Grand potential of free fermions on the floret pentagonal lattice with two types of bond at T = 1

The infinite floret pentagonal lattice has sites A to I in each cell (r₁,r₂). With a bare letter meaning cell 0, the bonds of type 1 are the translates of A–B, A–D, A–I(0,−1), B–E, C–D, C–F(−1,0), E–F, F–G and G–I; those of type 2 are the translates of B–H(1,−1), C–H(0,−1), D–H, E–H, G–H(1,0) and H–I. Spinless fermions hop with the one-particle matrix h, whose elements are −2 on type 1 and −1 on type 2, with site energies 2 on A, F and 0 on B, C, D, E, G, H, I measured from the chemical potential. With Boltzmann's constant 1, bound W = 2/9 − T ln 2 − Ω, where Ω is the grand potential per site.

Bounds are rounded outwards (lower ones down, upper ones up), and the gaps between them come from the printed numbers.

Over h's eigenvalues ε, Ω = ⟨ε⟩/2 − T⟨ln 2cosh(ε/2T)⟩. So W is the mean of g(x) = ln cosh((1/2)√x) over the spectrum of x = h². As a sum of T ln(1 + x/ν²) over Matsubara frequencies ν, g has derivatives of alternating sign. The absolute entries of h map the site weights (3, 2, 2, 2, 2, 3, 2, 2, 2) to (18, 12, 12, 12, 12, 18, 12, 12, 12), at most 6 times as much, so x ≤ 36.

Summing the squares in a row of hᵏ gives the diagonal of h²ᵏ.
At A and F, h²: 4×2² = 16; h⁴: 16² + 6×4² + 3×2² = 364; h⁶: 56² + 3×42² + 3×8² + 3×6² + 12×2² = 8776; h⁸: 364² + 3×124² + 3×100² + 3×44² + 3×24² + 3×20² + 3×16² + 18×4² = 218416.
At B, C, D, E, G and I, h²: 2×2² + 1² = 9; h⁴: 9² + 4×4² + 2² + 5×1² = 154; h⁶: 42² + 28² + 14² + 5×8² + 3×6² + 2×4² + 12×2² = 3252.
At H, h²: 6×1² = 6; h⁴: 6² + 12×2² = 84; h⁶: 6×14² + 12×4² + 6×2² = 1392; h⁸: 84² + 6×44² + 6×30² + 6×10² + 12×8² + 24×2² = 25536.

For k = 0, 1, …, the moments mₖ = ⟨xᵏ⟩ begin 1, 92/9, 1736/9, 38456/9, 917408/9, 22822112/9, 583426400/9, 15210526976/9. The means of (36 − x)xᵏ begin 232/9, 1576/9, 24040/9, 467008/9, 10204576/9, 238169632/9.

A Gauss, Radau or Lobatto rule replaces the spectrum by a few weighted nodes with the same moments up to order K, fixing none, one or both ends of x's range as nodes. The others are the roots of a polynomial that is orthogonal under the weight which vanishes at those ends. The rule integrates a Hermite interpolant of g, whose remainder has one sign, so rules with a node at 0 give lower bounds and the others upper bounds.
K = 1: Lobatto gives (58/81) g(0) + (23/81) g(36), so W ≥ 0.655.
   Gauss gives g(92/9), so W ≤ 0.946.
K = 2: Radau gives (895/1953) g(0) + 0.5417 g(434/23), so W ≥ 0.808.
   Radau gives 0.8826 g(197/29) + (895/7623) g(36) ≈ 0.6013 + 0.2711, so W ≤ 0.873.
K = 3: Lobatto gives 0.3972 g(0) + 0.5533 g(3005/197) + 0.04949 g(36) ≈ 0 + 0.708 + 0.114, so W ≥ 0.822.
   Gauss, from the roots of 895x² − 23299x + 65532, gives 0.6424 g(3.208) + 0.3576 g(22.82) ≈ 0.2291 + 0.6093, so W ≤ 0.839.
K = 4: Radau, from the roots of 5461x² − 183770x + 1184962, gives 0.3036 g(0) + 0.4400937 g(8.694437) + 0.256276 g(24.9569) ≈ 0 + 0.366269 + 0.464229, so W ≥ 0.8304.
   Radau, from the roots of 16112x² − 366973x + 823349, gives 0.5846 g(2.523) + 0.39425 g(20.253) + 0.02118 g(36) ≈ 0.16773 + 0.61821 + 0.04891, so W ≤ 0.8349.
K = 5: Lobatto, from the roots of 823349x² − 25289268x + 141778828, gives 0.2793 g(0) + 0.4200 g(7.379) + 0.29242 g(23.336) + 0.008317 g(36) ≈ 0 + 0.3062 + 0.5059 + 0.0192, so W ≥ 0.8313.
   Gauss, from the roots of 1619057x³ − 65466660x² + 637232548x − 804192072, gives 0.4657 g(1.478) + 0.3335 g(12.89) + 0.2008 g(26.07) ≈ 0.0812 + 0.3766 + 0.3747, so W ≤ 0.8325.

Gaps are relative to the last row's midpoint, W ≈ 0.832, and some odd K are skipped.
K | W ≥ | W ≤ | gap/W
6 | 0.83185 | 0.83221 | 0.043%
7 | 0.83192 | 0.83203 | 0.013%
8 | 0.831980 | 0.832010 | 0.0036%
10 | 0.8319899 | 0.8319927 | 0.00034%
12 | 0.83199112 | 0.83199138 | 3.1×10⁻⁵%
These rules and 20 exact moments took 0.4 s. The high-temperature series begins 23/18 − 217/216 + 4807/3240 − 487373/181440 ≈ −0.9293, with growing terms from the second on. Over a range of T, K = 8 gives:
T | W ≥ | W ≤
4 | 0.305050 | 0.305051
2 | 0.545602 | 0.545603
1 | 0.831980 | 0.832010
1/2 | 1.0598 | 1.0617
1/4 | 1.195 | 1.208

Now reverse the hopping's sign on the B–E bonds.
The moments become 1, 92/9, 1736/9, 39224/9, 959392/9, 24511712/9, …, first differing at m₃. With the same K for both models, it takes K = 5 to prove that this lowers Ω, by W ≥ 0.8345 against the old bound, W ≤ 0.8325.